Excited levels of a power plus a logarithm, bounded by tangent power laws

In the continuum in three dimensions, H = −∇² + V(r) (ħ = 1, mass ½), with V(r) = r² + ln r. A level (n,ℓ) has n radial nodes and angular momentum ℓ. Bound (0,5), (1,4), (2,2), (3,1), (0,6), (0,8), (3,4), (6,0) and (2,8), with errors relative to each level's kinetic energy.

Bounds are rounded outwards (lower ones down, upper ones up). Errors and gaps come from the printed numbers.

Here V′ = 1/r + 2r is positive, and V″ = 2 − 1/r². If V is a convex function of h(r), each tangent c + a h lies below V and bounds every level from below, by min–max. Concavity gives upper bounds. Any contact radius t is valid. The tables round the best t, and give the tangent's a and c, the level in the potential a h, and the bound that results. Errors are measured from the middle of the node count's intervals, in the last table.

For h = −1/r, rV″ + 2V′ = 1/r + 6r is positive, so V is convex in h. Then a = t + 2t³ and c = 1 + 3t² + ln(t). The Coulomb levels give E ≥ c − 0.25a²/N², with N = n + ℓ + 1. This is best where t³V′ = t² + 2t⁴ equals 2N².
level | N | t | a | c | level of a h | lower | error
(0,5) | 6 | 2.4 | 30.048 | 19.155 | −6.270 | 12.88 | 15%
(1,4) | 6 | 2.4 | 30.048 | 19.155 | −6.270 | 12.88 | 39%
(2,2) | 5 | 2.2 | 23.496 | 16.308 | −5.521 | 10.78 | 65%
(3,1) | 5 | 2.2 | 23.496 | 16.308 | −5.521 | 10.78 | 80%
(0,6) | 7 | 2.6 | 37.75 | 22.236 | −7.271 | 14.96 | 13%
(0,8) | 9 | 3 | 57.000 | 29.099 | −10.028 | 19.07 | 10%
(3,4) | 8 | 2.8 | 46.70 | 25.55 | −8.52 | 17.0 | 60%
(6,0) | 7 | 2.6 | 37.75 | 22.24 | −7.27 | 14.9 | 95%
(2,8) | 11 | 3.3 | 75.174 | 34.86 | −11.68 | 23.1 | 37%

For h = r², rV″ − V′ = −2/r is negative, so V is concave in h. Then a = 0.5/t² + 1 and c = ln(t) − 0.5. The oscillator gives E ≤ c + M√a, with M = 4n + 2ℓ + 3. This is best where t³V′ = t² + 2t⁴ equals 0.5M².
level | M | t | a | c | level of a h | upper | error
(0,5) | 13 | 2.5 | 1.08000 | 0.4163 | 13.5100 | 13.927 | 0.60%
(1,4) | 15 | 2.7 | 1.0686 | 0.493 | 15.506 | 16.00 | 1.5%
(2,2) | 15 | 2.7 | 1.0686 | 0.493 | 15.506 | 16.00 | 2.6%
(3,1) | 17 | 2.9 | 1.0595 | 0.565 | 17.498 | 18.07 | 3.1%
(0,6) | 15 | 2.7 | 1.06859 | 0.4933 | 15.5059 | 16.000 | 0.45%
(0,8) | 19 | 3 | 1.055556 | 0.5986 | 19.5206 | 20.120 | 0.29%
(3,4) | 23 | 3.4 | 1.04325 | 0.724 | 23.492 | 24.22 | 1.6%
(6,0) | 27 | 3.6 | 1.0386 | 0.781 | 27.516 | 28.30 | 2.4%
(2,8) | 27 | 3.6 | 1.0386 | 0.781 | 27.516 | 28.30 | 0.76%

For h = ln r, rV″ + V′ = 4r is positive, so V is convex in h. Then a = 1 + 2t² and c = t² − 2t² ln(t). By scaling, E ≥ c + a[ε − ½ ln a], where ε is a node-count bound for −∇² + ln r.
level | ε | t | a | c | level of a h | lower | error
(0,5) | 2.6726 | 2.4 | 12.520 | −4.325 | 17.640 | 13.31 | 8.5%
(1,4) | 2.7415 | 2.5 | 13.500 | −5.204 | 19.442 | 14.23 | 21%
(2,2) | 2.6624 | 2.4 | 12.520 | −4.325 | 17.512 | 13.18 | 34%
(3,1) | 2.7455 | 2.5 | 13.500 | −5.204 | 19.496 | 14.29 | 40%
(0,6) | 2.8219 | 2.6 | 14.520 | −6.159 | 21.550 | 15.39 | 7.4%
(0,8) | 3.0667 | 3 | 19.000 | −10.775 | 30.295 | 19.52 | 5.9%
(3,4) | 3.1068 | 3.1 | 20.22 | −12.14 | 32.42 | 20.2 | 32%
(6,0) | 3.1791 | 3.2 | 21.48 | −13.58 | 35.35 | 21.7 | 45%
(2,8) | 3.3384 | 3.4 | 24.12 | −16.73 | 42.13 | 25.4 | 20%

A validated node count gives the true levels. They are shown with the gap between the best bounds above, the uncertified kinetic energy and mean radius, and the local power 1 + rV″/V′ there:
level | E between | envelope gap | ⟨T⟩ | ⟨r⟩ | power
(0,5) | 13.8864 and 13.8865 | 9.1% | 6.75 | 2.45 | 1.85
(1,4) | 15.8874 and 15.8875 | 23% | 7.75 | 2.56 | 1.86
(2,2) | 15.7968 and 15.7969 | 36% | 7.75 | 2.48 | 1.85
(3,1) | 17.799 and 17.800 | 43% | 8.75 | 2.61 | 1.86
(0,6) | 15.9647 and 15.9648 | 7.9% | 7.75 | 2.65 | 1.87
(0,8) | 20.0921 and 20.0922 | 6.2% | 9.75 | 3.00 | 1.89
(3,4) | 24.034 and 24.035 | 34% | 11.8 | 3.11 | 1.90
(6,0) | 27.971 and 27.972 | 48% | 13.8 | 3.28 | 1.91
(2,8) | 28.194 and 28.195 | 21% | 13.8 | 3.47 | 1.92

Of the eight steps between these levels in order of energy, the envelopes prove (3,1) < (0,8) and (0,8) < (3,4). Convexity in −1/r itself (Baumgartner–Grosse–Martin) puts (1,4) above (0,5) and (3,1) above (2,2), in fact by 2.0 and 2.0. Concavity in r² puts (2,2) below (1,4) and (1,4) below (0,6), in fact by 0.091 and 0.077.